Two qubits with YY coupling, and one mode with bond coupling

With Pauli matrices X, Y, Z and an untruncated oscillator a, in units of a's quantum,
H = 0.25(Z₁ + Z₂) + Y₁Y₂ + a†a + Y₁Y₂(a + a†).
Bound the ground energy E from below, by sums of squares and by constraints on the ground state's moments.

Bounds are rounded outwards (lower ones down, upper ones up). Gaps and percentages come from the printed numbers, unless stated otherwise.

H is real and commutes with Z₁Z₂ and the relabelling (2 → 1, 1 → 2). A Ritz state with up to 12 quanta gives E ≤ −2.04698014, which is S ≈ 0.929 below the uncoupled level at −1.118. Dropping the square A†A with A = Y₁Y₂ + a leaves −1 + 0.25(Z₁ + Z₂) + Y₁Y₂, so E ≥ −2.1181, a gap of 0.077 S.

Any other squares A†A may be dropped too, if what remains acts on the qubits alone. Letting A combine a, a† and qubit operators of the same symmetry gives −2.0528, closing 92% of that gap. Further terms in A, the best pair first, with the runners-up in brackets:
Y₁Y₂a and Y₁Y₂a†: −2.04710, 99.8% closed (in their place, the pair with X₁X₂a would reach about −2.05199 and that with (Z₁a + Z₂a) −2.05276).

Pruned and rounded, such a certificate is H = R + Σ Qᵢⱼvᵢ†vⱼ, with Q positive semidefinite and given by its lower triangle:
v = (Z₁ + Z₂, i(X₁Y₂ + Y₁X₂), Y₁Y₂, a, a†),
Q = [0.122; −0.125, 0.135; −0.052, 0.125, 1.024; 0.034, 0.036, 0.976, 0.99; −0.034, 0.036, 0.024, 0, 0.01].
Expanding reproduces H's terms with oscillators, here up to adjoints and relabelling:
Y₁Y₂a: 0.976 + 0.024 = 1
a†a: 0.99 + 0.01 = 1
Z₁a: 0.034 − 0.034 = 0
iX₁Y₂a: −0.036 + 0.036 = 0
What remains is R = −1.548 + 0.5(X₁X₂ + Y₁Y₂) − 0.514Z₁Z₂, whose lowest eigenvalue gives E ≥ −2.062. This short version closes 79% of the first gap.

Allowing every A that is linear in the oscillator is the same as minimizing ⟨H⟩ over moments of degree 2 with all ⟨A†A⟩ ≥ 0, and gives −2.047004. An eigenstate also has ⟨[H, O]⟩ = 0, which that optimum violates. Of the most violated cases, these four gain most, with shares from unrounded bounds:
[H, Z₁a] = iX₁Y₂ − Z₁a + 2iX₁Y₂a + 2i(X₁Y₂a² + X₁Y₂a†a) has the mean 0.0051. Imposed alone, it closes 13% of what is left.
[H, Y₁Y₂a²] = −2a − 0.5i(X₁Y₂a² + Y₁X₂a²) − 2Y₁Y₂a² has the mean −0.0026. Imposed alone, it closes 3.3% of what is left.
[H, X₁X₂a²] = 2Z₁Z₂a − 2X₁X₂a² + 0.5i(X₁Y₂a² + Y₁X₂a²) has the mean 0.0026. Imposed alone, it closes 3.3% of what is left.
[H, iX₁Y₂a] = Z₁ + 2Z₁a + 0.5(X₁X₂a − Y₁Y₂a) − iX₁Y₂a + 2(Z₁a² + Z₁a†a) has the mean −0.0051. Imposed alone, it closes 2.8% of what is left.
A ground state has ⟨O†[H, O]⟩ ≥ 0 as well, since O cannot lower its energy. One case limits the fourth moment:
O = a²: ⟨2Y₁Y₂a†²a + 2a†²a²⟩ ≤ 0.

In the table O runs over the products whose commutator fits the degree, and ⟨Oᵢ†[H, Oⱼ]⟩ is a positive matrix. A row keeps the bound from a subset of its constraints if that came out higher.
constraints | moments | lower bound | gap/S | time
degree 2: squares | 21 | −2.047004 | 2.6e-5 | 10 ms
and [H, O] | 21 | −2.0469895 | 1.0e-5 | 10 ms
and O†[H, O] | 21 | −2.0469895 | 1.0e-5 | 40 ms
degree 4: squares alone | 50 | −2.047004 | 2.6e-5 | 30 ms
and O†[H, O] for O = a² | 50 | −2.0469850 | 5.2e-6 | 30 ms
and [H, O] | 50 | −2.0469825 | 2.5e-6 | 30 ms
and O†[H, O] | 50 | −2.04698031* | 1.8e-7 | 0.1 s
*Proved, but the solver was too inaccurate to tell whether these constraints give more.
Squares of degree 4 alone gain nothing, as their quartic terms cannot cancel. The solver's residuals are bounded with the ground state's ‖aᵏψ‖ ≤ 1, which follows from taking those powers for O. Maximizing ⟨H⟩ under the last row's constraints gives E ≤ −2.0469799 with no trial state.

With ⟨H⟩ held below the Ritz bound, the sixth row encloses these moments of the equal mixture of ground states:
moment | first row's optimum (uncertified) | proved
⟨Z₁⟩ | −0.187 | [−0.1872, −0.1871]
⟨Y₁Y₂⟩ | −0.979 | [−0.9796, −0.9795]
⟨Y₁Y₂a⟩ | −0.968 | [−0.9676, −0.9675]
⟨a²⟩ | 0.968 | [0.9675, 0.9676]
⟨a†a⟩ | 0.961 | [0.9613, 0.9614]